Bounds from the relative motion of a pair: 6 electrons (4 up, 2 down) in a 3D trap at coupling 3

In the 3D continuum and in oscillator units, 6 electrons (4 up, 2 down) have H = Σ (pᵢ² + rᵢ²)/2 + Σ 3/rᵢⱼ, with 15 pairs. Bound the lowest energy E.

Final and intermediate bounds are rounded outwards (lower ones down, upper ones up), with their coefficients rounded in the safe direction. Gaps come from the printed bounds.

1. Hall and Post's identity. Σ pᵢ² = ((Σ pᵢ)² + Σ (pᵢ − pⱼ)²)/6, and the same holds for positions. So H is the centre of mass, at 3/2, plus 1/3 of a sum over pairs of h = −∇² + r²/4 + 9/r. Total spin at least 1 makes at least 3·6·4/8 + 1 = 10 of the 15 pairs triplets on average, and those are odd in r. Odd levels lie higher, so that least number is the worst case.

2. The pair. If φu > 0 and Q = r(h − ε)(φu)/φ ≥ 0, then h ≥ ε at that angular momentum, by Barta's inequality. The polynomial u is the series solution of Q = 0, cut off and rounded down.
Even pairs are lowest at ℓ = 0.
ε = 5.6, φ = exp(−0.115r²): Q = −ru″ − (2 − 0.46r²)u′ + (9 − 4.91r + 0.1971r³)u.
Then u = 1 + 4.5r gives Q ≥ 35.5r − 20.1r² + 0.197r³ + 0.886r⁴ ≥ r(r − 2.677)²(4.9406 + 0.886r), term by term.
ε = 5.86, φ = exp(−0.185r²): Q = −ru″ − (2 − 0.74r²)u′ + (9 − 4.75r + 0.1131r³)u.
Then u = 1 + 4.5r + 5.95r² gives Q ≥ 0.05r + 35.50r² − 19.35r³ + 0.5089r⁴ + 0.6729r⁵ ≥ r²(r − 2.855)²(4.3511 + 0.6729r), term by term.
ε = 5.99, φ = exp(−0.225r²): Q = −ru″ − (2 − 0.9r²)u′ + (9 − 4.64r + 0.0475r³)u.
Then u = 1 + 4.5r + 5.976r² + 3.079r³ gives Q ≥ 0.004r + 0.006r² + 10.786r³ − 5.7596r⁴ + 0.28386r⁵ + 0.14625r⁶ ≥ r³(r − 3.034)²(1.1713 + 0.14625r), term by term.
Odd pairs are lowest at ℓ = 1.
ε = 6.10, φ = r·exp(−0.18r²): Q = −ru″ − (4 − 0.72r²)u′ + (9 − 4.3r + 0.1204r³)u.
Then u = 1 + 2.2r gives Q ≥ 0.2 + 15.5r − 7.88r² + 0.120r³ + 0.264r⁴ ≥ r(r − 3.01)²(1.709 + 0.264r), term by term.
ε = 6.24, φ = r·exp(−0.21r²): Q = −ru″ − (4 − 0.84r²)u′ + (9 − 4.14r + 0.0736r³)u.
Then u = 1 + 2.25r + 1.61r² gives Q ≥ 0.01r + 7.065r² − 3.887r³ + 0.1656r⁴ + 0.1184r⁵ ≥ r²(r − 2.88)²(0.8475 + 0.1184r), term by term.
ε = 6.325, φ = r·exp(−0.24r²): Q = −ru″ − (4 − 0.96r²)u′ + (9 − 3.925r + 0.0196r³)u.
Then u = 1 + 2.25r + 1.63r² + 0.444r³ gives Q ≥ 0.025r + 0.00675r² + 0.7474r³ − 0.4199r⁴ + 0.03194r⁵ + 0.008702r⁶ ≥ r³(r − 2.97)²(0.08362 + 0.008702r), term by term.
The first polynomials give E ≥ 3/2 + (5/3)·5.6 + (10/3)·6.10 = 187/6 ≥ 31.16, and the last E ≥ 3/2 + (5/3)·5.99 + (10/3)·6.325 = 977/30 ≥ 32.56.

3. A trial state. Fill the unit oscillator's orbitals, labelled by Cartesian quanta: (0,0,0) (1,0,0) (0,1,0) (0,0,1) for spin up; (0,0,0) (0,1,0) for spin down. The pair distribution follows from the form factors ⟨a|e^(ik·r)|b⟩, quoted without e^(−x/2), where x = k²/2. Each mode contributes the Laguerre polynomial Lₙ(y) on the diagonal, and the squared modulus (m!/n!)y^(n−m)[Lₘ^(n−m)(y)]² between m < n quanta, with y half the square of that component of k. The squared form factors between different orbitals average to x/3 for (0,0,0)(1,0,0), (0,0,0)(0,1,0), (0,0,0)(0,0,1); x²/15 for (1,0,0)(0,1,0), (1,0,0)(0,0,1), (0,1,0)(0,0,1).
Averaged over directions, the square of the diagonal form factors' sum is 36 − 16x + 28x²/15.
Exchange removes the sum of all squared moduli, 4 + x² (spin up) and 2 + x²/5 (spin down).
Halving the rest, Σ⟨e^(ik·rᵢⱼ)⟩ = (15 − 8x + x²/3)e^(−x). By Fourier transformation, xʲe^(−x) adds to ⟨rˢ⟩ the Gaussian's value times (−s/2)(1 − s/2)…(j − 1 − s/2).
In Σ⟨1/rᵢⱼ⟩ the powers of x count as 1, 1/2, 3/4 times √(2/π), which gives (15 − 4 + 1/4)·√(2/π) ≤ 8.9763.
No particle can lose a quantum, so the centre of mass is in its ground state, and the relative motion has the oscillator energy 4 + 15/2 = 23/2, half of it kinetic.

4. The upper bound. Stretching only the relative coordinates by t gives ⟨H⟩ ≤ 3/2 + 23/(4t²) + 23t²/4 + 26.929/t. At t = 1.45, E ≤ 34.90.

Result: 32.56 ≤ E ≤ 34.90. Relative to the trial energy's rise above the free level, 34.90 − 13 = 21.9, the gaps are 17.1% (first polynomial) and 10.7% (last polynomial). The pair's numerical solution, which guided each ε, would raise 32.56 to 32.73 (uncertified).

Second case. 6 electrons (4 up, 2 down) have H = Σ (pᵢ² + rᵢ²)/2 + Σ 5/rᵢⱼ, with 15 pairs.

1. Hall and Post's identity. Σ pᵢ² = ((Σ pᵢ)² + Σ (pᵢ − pⱼ)²)/6, and the same holds for positions. So H is the centre of mass, at 3/2, plus 1/3 of a sum over pairs of h = −∇² + r²/4 + 15/r. Total spin at least 1 makes at least 3·6·4/8 + 1 = 10 of the 15 pairs triplets on average, and those are odd in r.

2. The pair.
Even pairs are lowest at ℓ = 0.
ε = 7.6, φ = exp(−0.1r²): Q = −ru″ − (2 − 0.4r²)u′ + (15 − 7r + 0.21r³)u.
Then u = 1 + 7.5r gives Q ≥ 105r − 49.5r² + 0.21r³ + 1.57r⁴ ≥ r(r − 3.20)²(10.25 + 1.57r), term by term.
ε = 7.92, φ = exp(−0.175r²): Q = −ru″ − (2 − 0.7r²)u′ + (15 − 6.87r + 0.1275r³)u.
Then u = 1 + 7.5r + 17.6r² + 18.1r³ gives Q ≥ 0.03r + 0.525r² + 175.3r³ − 85.39r⁴ + 2.244r⁵ + 2.307r⁶ ≥ r³(r − 3.204)²(17.027 + 2.307r), term by term.
ε = 8.04, φ = exp(−0.21r²): Q = −ru″ − (2 − 0.84r²)u′ + (15 − 6.78r + 0.0736r³)u.
Then u = 1 + 7.5r + 17.6r² + 18.2r³ + 9.16r⁴ gives Q ≥ 0.12r + 1.05r² + 0.1136r³ + 60.42r⁴ − 30.04r⁵ + 1.339r⁶ + 0.6741r⁷ ≥ r⁴(r − 3.25)²(5.720 + 0.6741r), term by term.
Odd pairs are lowest at ℓ = 1.
ε = 7.9, φ = r·exp(−0.115r²): Q = −ru″ − (4 − 0.46r²)u′ + (15 − 6.75r + 0.1971r³)u.
Then u = 1 + 3.7r gives Q ≥ 0.2 + 48.7r − 23.3r² + 0.197r³ + 0.729r⁴ ≥ r(r − 3.176)²(4.8276 + 0.729r), term by term.
ε = 8.13, φ = r·exp(−0.18r²): Q = −ru″ − (4 − 0.72r²)u′ + (15 − 6.33r + 0.1204r³)u.
Then u = 1 + 3.75r + 4.99r² gives Q ≥ 0.02r + 53.81r² − 24.29r³ + 0.4515r⁴ + 0.6007r⁵ ≥ r²(r − 3.43)²(4.572 + 0.6007r), term by term.
ε = 8.22, φ = r·exp(−0.2r²): Q = −ru″ − (4 − 0.8r²)u′ + (15 − 6.22r + 0.09r³)u.
Then u = 1 + 3.75r + 5.00r² + 3.03r³ gives Q ≥ 0.03r + 0.135r² + 22.44r³ − 11.24r⁴ + 0.45r⁵ + 0.2727r⁶ ≥ r³(r − 3.198)²(2.1941 + 0.2727r), term by term.
The first polynomials give E ≥ 3/2 + (5/3)·7.6 + (10/3)·7.9 = 40.5, and the last E ≥ 3/2 + (5/3)·8.04 + (10/3)·8.22 = 42.3.

3. A trial state. As in the last case.

4. The upper bound. Stretching only the relative coordinates by t gives ⟨H⟩ ≤ 3/2 + 23/(4t²) + 23t²/4 + 44.882/t. At t = 1.65, E ≤ 46.47.

Result: 42.3 ≤ E ≤ 46.47. Relative to the trial energy's rise above the free level, 46.47 − 13 = 33.47, the gaps are 17.8% (first polynomial) and 12.5% (last polynomial). The pair's numerical solution would raise 42.3 to 42.85 (uncertified).

Third case. 6 electrons (4 up, 2 down) have H = Σ (pᵢ² + rᵢ²)/2 + Σ 8/rᵢⱼ, with 15 pairs.

1. Hall and Post's identity. Σ pᵢ² = ((Σ pᵢ)² + Σ (pᵢ − pⱼ)²)/6, and the same holds for positions. So H is the centre of mass, at 3/2, plus 1/3 of a sum over pairs of h = −∇² + r²/4 + 24/r. Total spin at least 1 makes at least 3·6·4/8 + 1 = 10 of the 15 pairs triplets on average, and those are odd in r.

2. The pair.
Even pairs are lowest at ℓ = 0.
ε = 10.2, φ = exp(−0.08r²): Q = −ru″ − (2 − 0.32r²)u′ + (24 − 9.72r + 0.2244r³)u.
Then u = 1 + 12r gives Q ≥ 278.2r − 112.8r² + 0.2244r³ + 2.692r⁴ ≥ r(r − 3.710)²(20.199 + 2.692r), term by term.
ε = 10.4, φ = exp(−0.13r²): Q = −ru″ − (2 − 0.52r²)u′ + (24 − 9.62r + 0.1824r³)u.
Then u = 1 + 12r + 46r² + 82r³ gives Q ≥ 2.38r + 10.8r² + 1570r³ − 659r⁴ + 8.39r⁵ + 14.9r⁶ ≥ r³(r − 3.657)²(117.36 + 14.9r), term by term.
ε = 10.56, φ = exp(−0.17r²): Q = −ru″ − (2 − 0.68r²)u′ + (24 − 9.54r + 0.1344r³)u.
Then u = 1 + 12r + 46.4r² + 83.9r³ + 81.7r⁴ gives Q ≥ 0.06r + 0.48r² + 0.1824r³ + 1333r⁴ − 551.0r⁵ + 11.27r⁶ + 10.98r⁷ ≥ r⁴(r − 3.763)²(93.905 + 10.98r), term by term.
Odd pairs are lowest at ℓ = 1.
ε = 10.4, φ = r·exp(−0.095r²): Q = −ru″ − (4 − 0.38r²)u′ + (24 − 9.45r + 0.2139r³)u.
Then u = 1 + 6r gives Q ≥ 134r − 54.5r² + 0.213r³ + 1.28r⁴ ≥ r(r − 3.713)²(9.7182 + 1.28r), term by term.
ε = 10.6, φ = r·exp(−0.15r²): Q = −ru″ − (4 − 0.6r²)u′ + (24 − 9.1r + 0.16r³)u.
Then u = 1 + 6r + 13.4r² gives Q ≥ 0.9r + 270.6r² − 105.7r³ + 0.96r⁴ + 2.144r⁵ ≥ r²(r − 3.908)²(17.717 + 2.144r), term by term.
ε = 10.71, φ = r·exp(−0.175r²): Q = −ru″ − (4 − 0.7r²)u′ + (24 − 8.96r + 0.1275r³)u.
Then u = 1 + 6r + 13.50r² + 15.24r³ gives Q ≥ 0.04r + 0.12r² + 263.82r³ − 103.79r⁴ + 1.7212r⁵ + 1.9431r⁶ ≥ r³(r − 3.935)²(17.013 + 1.9431r), term by term.
The first polynomials give E ≥ 3/2 + (5/3)·10.2 + (10/3)·10.4 = 319/6 ≥ 53.16, and the last E ≥ 3/2 + (5/3)·10.56 + (10/3)·10.71 = 54.8.

3. A trial state. As in the last case.

4. The upper bound. Stretching only the relative coordinates by t gives ⟨H⟩ ≤ 3/2 + 23/(4t²) + 23t²/4 + 71.811/t. At t = 1.9, E ≤ 61.65.

Result: 54.8 ≤ E ≤ 61.65. Relative to the trial energy's rise above the free level, 61.65 − 13 = 48.65, the gaps are 17.5% (first polynomial) and 14.1% (last polynomial). The pair's numerical solution would raise 54.8 to 55.95 (uncertified).